Two-electron density-matrix bounds for the propargyl radical (H₂CCCH) with C3–H3 at 2.1 Å, (7e, 7o)

The model geometry is planar C2v, with these bond lengths in Å: C1–C2 1.37; C2–C3 1.23; C1–H1, C1–H2 1.09; C3–H3 1.07. Angles: C1–C2–C3 180°, C2–C3–H3 180°, H1–C1–C2 121°. From there C3–H3 is set to 2.1 Å, the pieces moving rigidly. H is the Coulomb Hamiltonian of 7 electrons in the 7 natural orbitals of a ²B₁ CASSCF/cc-pVDZ solution, with 7 inner orbitals (6 a₁, 1 b₂) kept full. This finite model is defined by its integrals in double precision, and its lower bounds say nothing about the continuum.

Orbitals (C2v labels; main atomic weights):
1 (b₁): π(C–C); C2 2p 50%, C3 2p 35%
2 (b₂): in-plane π(C2–C3); C3 2p 51%, C2 2p 47%
3 (a₁): σ(C3–H3); H3 1s 44%, C3 2p 33%
4 (b₁): nonbonding π; C1 2p 69%, C3 2p 30%
5 (a₁): σ*(C3–H3); H3 1s 55%, C3 2p 23%
6 (b₂): in-plane π*(C2–C3); C3 2p 49%, C2 2p 48%
7 (b₁): π*(C–C); C2 2p 49%, C3 2p 35%

The determinant Φ with occupations |2221000⟩ and unpaired spins up lies at −115.0217 hartree. E is H's lowest doublet eigenvalue, in millihartree (mEh) from there, and −E will be called the correlation energy. How closely does each positivity condition bound E, and what does it forbid?

Energy bounds are rounded outwards (lower ones down, upper ones up). The gaps and percentages that follow come from the printed numbers, and are rounded down where marked ≥.

⟨H⟩ is linear in the one- and two-electron density matrices (the moments), so its minimum under conditions that every state obeys is a lower bound, here certified in interval arithmetic. The minimizing moments are called the optimum. With annihilators a, occupations n = a†a and their total N, ⟨B†B⟩ ≥ 0 for any linear combination B of monomials aa (D), a†a† (Q) or a†a (G). For aaa (T1) or a†aa (T2), the three-electron terms cancel in ⟨B†B + BB†⟩ ≥ 0. With S_z = S = 1/2, the sum rules are ⟨X(N↑ − 4)⟩ = ⟨X(N↓ − 3)⟩ = ⟨XS₊⟩ = 0 for X = 1 or a†a. They fix 6 ↑↑, 12 ↑↓ and 3 ↓↓ electron pairs, and 3, 12 and 6 hole pairs. The 503 distinct moments fill blocks of these sizes.
operators | A₁ | A₂ | B₁ | B₂
D, Q, ΔS_z = 0 | 17 | 12 | 12 | 8
D, Q, ΔS_z = ±1 | 5 | 6 | 6 | 4
G, ΔS_z = 0 | 34 | 24 | 24 | 16
G, ΔS_z = ±1 | 17 | 12 | 12 | 8
T1, ΔS_z = ±1/2 | 36 | 36 | 39 | 36
T1, ΔS_z = ±3/2 | 8 | 12 | 7 | 8
T2, ΔS_z = ±1/2 | 122 | 108 | 138 | 122
T2, ΔS_z = ±3/2 | 36 | 36 | 39 | 36

H couples Φ by V = 185 mEh to a function with occupations |2201200⟩ that lies Δ = 400 above it, so those two alone reach about Δ/2 − √(V² + Δ²/4) = −72. Full CI (208 ²B₁ functions) gives a state Ψ with the leading weights |2221000⟩ 0.760, |2201200⟩ 0.114, |2211100⟩ 0.022, |1221001⟩ 0.022, |2021020⟩ 0.016, |2111110⟩ 0.011 and occupations 1.922, 1.922, 1.702, 1.002, 0.298, 0.078, 0.076. Ψ proves E ≤ −164.451 and is numerically exact, so a lower bound's gap to that is its own slack. Among cheaper upper bounds, CISD (47 functions) gives −144.8, CISDT (123 functions) gives −151.5 and CISDTQ (185 functions) gives −163.64, with excitations counted by orbital occupations.

In the ladder, Pauli caps each spin orbital at one electron. An eigenvalue is the least value of a condition's mean square over B with coefficients of norm 1, and the last column has those below −10⁻⁵ of the next two conditions, at each optimum.
conditions | E ≥ | gap | gap over −E | seconds | eigenvalues
D | −2317 | 2152.549 | 1309% | 0.07 | Q −2.5, G −8.8
D+Pauli | −1825 | 1660.549 | 1010% | 0.07 | Q −1.0, G −4.6
DQ | −861 | 696.549 | 424% | 0.08 | G −1.6, T1 −0.45
DG | −189.9 | 25.449 | 15% | 0.1 | Q −0.070, T1 −0.072
DQG | −183.07 | 18.619 | 11% | 0.1 | T1 −0.023, T2 −0.036
DQG+T1 | −170.37 | 5.919 | 3.6% | 0.3 | T2 −0.0065
DQG+T2 | −165.627 | 1.176 | 0.72% | 1.9 | T1 −0.00040
DQG+T1+T2 | −165.582 | 1.131 | 0.69% | 2.0 | –

D alone lets orbital 3 [σ(C3–H3)] hold 2.61 electrons, and Pauli closes 23% of the D gap.

The D+Pauli optimum violates Q, for example on orbital 3 [σ(C3–H3)]. For B = a†₃↑a†₃↓, B†B = (1−n₃↑)(1−n₃↓) = 1 − n₃↑ − n₃↓ + n₃↑n₃↓ has the mean 0.126 in Ψ, but −0.968 in that optimum. In all, Q closes 58% of the D+Pauli gap. Imposing this inequality alone gives E ≥ −1639, or 19% of the gain from Q.

The DQ optimum violates G, for example on orbitals 1 [π(C–C)], 3 [σ(C3–H3)] and 7 [π*(C–C)]. Take B₁ = a†₇↓a₃↓ and B₂ = a†₁↓a₃↓.
rounded mean of | Ψ | DQ
B₁†B₁ = n₃↓(1−n₇↓) = n₃↓ − n₃↓n₇↓ | 0.822 | 0.292
B₂†B₂ = (1−n₁↓)n₃↓ = n₃↓ − n₁↓n₃↓ | 0.041 | −0.011
B₁†B₂ = −n₃↓a†₁↓a₇↓ | −0.063 | −0.306
The last column's −0.011 for B₂ is already impossible, and the cross term makes it worse. For B = B₁ + B₂, ⟨B†B⟩ = 0.292 − 0.011 − 2×0.306 = −0.331, against 0.737 in Ψ. In all, G closes 97% of the DQ gap. Imposing this 2×2 block alone gains next to nothing. All of G on these 3 orbitals gives E ≥ −859, or 0.3% of the gain from G.

The DG optimum violates Q, for example on orbitals 3 [σ(C3–H3)] and 5 [σ*(C3–H3)]. Take B₁ = a†₅↑a†₅↓ and B₂ = a†₃↑a†₃↓.
rounded mean of | Ψ | DG
B₁†B₁ = (1−n₅↑)(1−n₅↓) = 1 − n₅↑ − n₅↓ + n₅↑n₅↓ | 0.828 | 0.683
B₂†B₂ = (1−n₃↑)(1−n₃↓) = 1 − n₃↑ − n₃↓ + n₃↑n₃↓ | 0.126 | 0.105
B₁†B₂ = a₅↓a₅↑a†₃↑a†₃↓ = a†₃↑a†₃↓a₅↓a₅↑ | −0.322 | −0.296
In the last column the cross term's size exceeds the Cauchy–Schwarz limit √(0.683×0.105) = 0.268. For B = B₁ + 2B₂, ⟨B†B⟩ = 0.683 + 4×0.105 − 4×0.296 = −0.081, against 0.044 in Ψ. In all, Q closes 27% of the DG gap. Imposing this 2×2 block alone gives E ≥ −188.6, or 19% of the gain from Q. All of Q on these 2 orbitals gives E ≥ −186.8, or 45% of that gain.

The DQG optimum violates T1, for example on orbitals 3 [σ(C3–H3)] and 5 [σ*(C3–H3)]. For B = a₅↓a₅↑a₃↓ (braces are anticommutators), {B†, B} = n₃↓n₅↑n₅↓ + (1−n₃↓)(1−n₅↑)(1−n₅↓) = 1 − n₃↓ − n₅↑ − n₅↓ + n₃↓n₅↑ + n₃↓n₅↓ + n₅↑n₅↓ has the rounded mean 0.000 in Ψ, but −0.015 in that optimum. In all, T1 closes 68% of the DQG gap. Imposing this inequality alone gives E ≥ −182.29, or 6.1% of the gain from T1. All of T1 on these 2 orbitals gives E ≥ −181.61, or 11% of that gain.

The DQG optimum violates T2, for example on orbitals 3 [σ(C3–H3)], 4 [nonbonding π] and 5 [σ*(C3–H3)]. For B = a†₄↑a₅↓a₃↓, {B†, B} = n₃↓(1−n₄↑)n₅↓ + (1−n₃↓)n₄↑(1−n₅↓) = n₄↑ − n₃↓n₄↑ + n₃↓n₅↓ − n₄↑n₅↓ has the mean 0.008 in Ψ, but −0.010 in that optimum. In all, T2 closes 94% of the DQG gap. Imposing this inequality alone gives E ≥ −182.97, or 0.6% of the gain from T2. All of T2 on these 3 orbitals gives E ≥ −182.96, or 0.6% of that gain.

The DQG+T1 optimum violates T2, for example on orbitals 2 [in-plane π(C2–C3)], 3 [σ(C3–H3)], 5 [σ*(C3–H3)], 6 [in-plane π*(C2–C3)] and 7 [π*(C–C)]. Take B₁ = a†₅↑a₆↓a₃↓, B₂ = a†₇↑a₇↓a₂↓ and B₃ = a†₆↑a₆↓a₂↓, with {B₁†, B₂} = 0.
rounded mean of | Ψ | DQG+T1
{B₁†, B₁} = n₃↓(1−n₅↑)n₆↓ + (1−n₃↓)n₅↑(1−n₆↓) = n₅↑ − n₃↓n₅↑ + n₃↓n₆↓ − n₅↑n₆↓ | 0.1676 | 0.1756
{B₂†, B₂} = n₂↓(1−n₇↑)n₇↓ + (1−n₂↓)n₇↑(1−n₇↓) | 0.0206 | 0.0252
{B₃†, B₃} = n₂↓(1−n₆↑)n₆↓ + (1−n₂↓)n₆↑(1−n₆↓) | 0.0104 | 0.0094
{B₁†, B₃} = −[n₆↓ + (1−n₆↓)]a†₃↓a†₆↑a₅↑a₂↓ = −a†₃↓a†₆↑a₅↑a₂↓ | −0.0354 | −0.0407
{B₂†, B₃} = [n₂↓ + (1−n₂↓)]a†₆↑a†₇↓a₇↑a₆↓ = a†₆↑a†₇↓a₇↑a₆↓ | −0.0041 | −0.0051
For B = B₁ + B₂ + 4B₃, the last column gives ⟨B†B + BB†⟩ = 0.1756 + 0.0252 + 16×0.0094 − 8×0.0407 − 8×0.0051 = −0.0152, against 0.0386 in Ψ. In all, T2 closes 81% of the DQG+T1 gap. Imposing this 3×3 block alone gains next to nothing. All of T2 on these 5 orbitals gives E ≥ −170.27, or 2.1% of the gain from T2.

The optima's moments, here and above, are uncertified. In this selection, n with no arrow counts both spins, and S is an orbital's spin.
rounded mean of | Ψ | DQG+T1+T2 | DQG+T1 | DQG | DQ
n₁ | 1.922 | 1.920 | 1.910 | 1.894 | 1.350
n₂ | 1.922 | 1.919 | 1.905 | 1.884 | 1.441
n₃ | 1.702 | 1.700 | 1.700 | 1.701 | 1.245
n₄ | 1.002 | 1.002 | 0.999 | 0.968 | 1.055
n₅ | 0.298 | 0.300 | 0.323 | 0.378 | 0.755
n₆ | 0.078 | 0.081 | 0.083 | 0.091 | 0.559
n₇ | 0.076 | 0.078 | 0.080 | 0.084 | 0.594
a†₅↑a†₅↓a₃↓a₃↑ | −0.322 | −0.321 | −0.315 | −0.300 | −0.120
a†₆↑a†₆↓a₂↓a₂↑ | −0.143 | −0.144 | −0.149 | −0.156 | −0.273
a†₇↑a†₇↓a₁↓a₁↑ | −0.100 | −0.101 | −0.109 | −0.123 | −0.129
S₁·S₄ | −0.015 | −0.015 | −0.019 | −0.029 | 0.077
S₄·S₇ | −0.014 | −0.014 | −0.018 | −0.021 | 0.047

So −165.582 ≤ E ≤ −164.451. CISD provably holds at least 144.8/183.07 ≥ 79.0% of the correlation energy by DQG, and 144.8/165.582 ≥ 87.4% by DQG+T1+T2.